The ground-state spin of Cr₈ as a cubane with a dangling site on each vertex

All 8 sites are Cr³⁺ (s = 3/2). H = Σ J Sᵢ·Sⱼ over 10 bonds (model values, cm⁻¹):
J = 12 on 1–5, 2–6, 3–7, 4–8
J = 10 on 1–4, 2–4, 3–4
J = 8 on 1–2, 1–3, 2–3
Without diagonalizing, which total spin from 0 to 12 has the least energy E(S)? M is the total Sᶻ.

Bounds are rounded outwards (lower ones down, upper ones up). Differences and the percentage come from the printed bounds.

Lieb–Mattis fails on the loop 1–2–3–1, with its 3 antiferromagnetic bonds. A best collinear state turns 3, 4, 5, 6 down and frustrates 1–2, 3–4, for an energy −229.5 + 2×40.5 = −148.5 and |M| = 0.

S(A) sums the spins on the sites A, and a ⊗ b → c gives the sizes of two spins and of their sum. In a coupled state Sᵢ acts as gᵢS(A) (projection theorem), with g = 1 at first. Joining A to B adds the energy K times the product S(A)·S(B), where K = Σ J gᵢgⱼ over the bonds between them:
  Align S(1,6) to 3: g = 1/2.
  Align S(2,5) to 3: g = 1/2.
  Align S(3,8) to 3: g = 1/2.
  Align S(4,7) to 3: g = 1/2.
  S(3,8) with S(4,7), 3 ⊗ 3 → 0: product (0 − 12 − 12)/2 = −12, K = 10×(1/2)×(1/2) + 2×12×(1/2)×(1/2) = 8.5, energy −102.
  S(1,6) with S(2,5), 3 ⊗ 3 → 0: product (0 − 12 − 12)/2 = −12, K = 8×(1/2)×(1/2) + 2×12×(1/2)×(1/2) = 8, energy −96.
So min E ≤ −102 − 96 = −198, with S = 0. A matrix-product state certifies E(0) ≤ −213.83. Any sector with a lower bound above that is out.

Split H − 12M into solvable pieces, whose minima add up to a lower bound. M′ is a piece's own M:
  12 S₁·S₅ − 12M′ is least at 3/2 ⊗ 3/2 → 0: 12×(−3.75) − 12×0 = −45; likewise S₂·S₆ and S₃·S₇
  10 S₄·S₈ − 12M′ is least at 3/2 ⊗ 3/2 → 1: 10×(−2.75) − 12×1 = −39.5
  2 S₄·S(1,2,3,8) is least at 3/2 ⊗ 6 → 9/2: 2×(−10.5) = −21
  4 S(1,2,3,4)² is least at spin 0: 4×0 = 0
Bonds in several pieces get their full J: 8 + 2 = 10 on 1–4; 10 + 2 = 12 on 4–8 (and bonds equivalent by symmetry). The pieces' fields total 12 on every site. Subtract the squares' s(s+1) terms, 60. The sum is −3×45 − 39.5 − 21 − 60 = −255.5, so at M = S, E(S) ≥ −255.5 + 12S. That reaches −213.83 at S ≈ 3.47, and excludes S ≥ 4.

A moment bound minimizes ⟨H⟩ requiring only ⟨O†O⟩ ≥ 0 for spin polynomials O of a given degree (at degree 3, scalars and vectors on connected sites), and that S² acts as S(S+1) in the moments used. Optimality adds two facts about a sector's lowest state: ⟨[H, Sᵢ·Sⱼ×Sₖ]⟩ = 0, and ⟨[O, [H, O]]⟩ ≥ 0 for O = Σ c Sᵢ·Sⱼ. Certified bounds on E(S) (costs are for S = 0), with a dash where one wasn't run:
S | multiplets | degree 1 (9 moments, <0.1 s) ≥ | degree 2 (100, <0.1 s) ≥ | + optimality (100, <0.1 s) ≥ | + degree 3 (282, 0.2 s) ≥ | trial ≤
0 | 364 | −248.44 | −216.21 | −215.94 | −214.08 | −213.83
1 | 1000 | −245.42 | −212.60 | −212.12 | −210.28 | −206.13
2 | 1400 | −239.22 | −204.89 | – | – | –
3 | 1505 | −229.53 | −192.70 | – | – | –
The spins not listed are already excluded.

Degree 1 removes none; degree 2 removes S = 1, 2 and 3. E(0) is enclosed to 0.25 cm⁻¹ (0.12% of 213.83). So the ground state has S = 0, as the collinear state suggests. The lowest level of another spin lies between −210.28 + 213.83 = 3.55 and −206.13 + 214.08 = 7.95 cm⁻¹ higher.

Uncertified, symmetrized ⟨Sᵢ·Sⱼ⟩ at S = 0 in the last relaxation (trial state in brackets), for one bond of each symmetry class: −0.66 (−0.65) on 1–2, −1.04 (−1.04) on 1–4, −3.51 (−3.51) on 1–5, −3.39 (−3.40) on 4–8.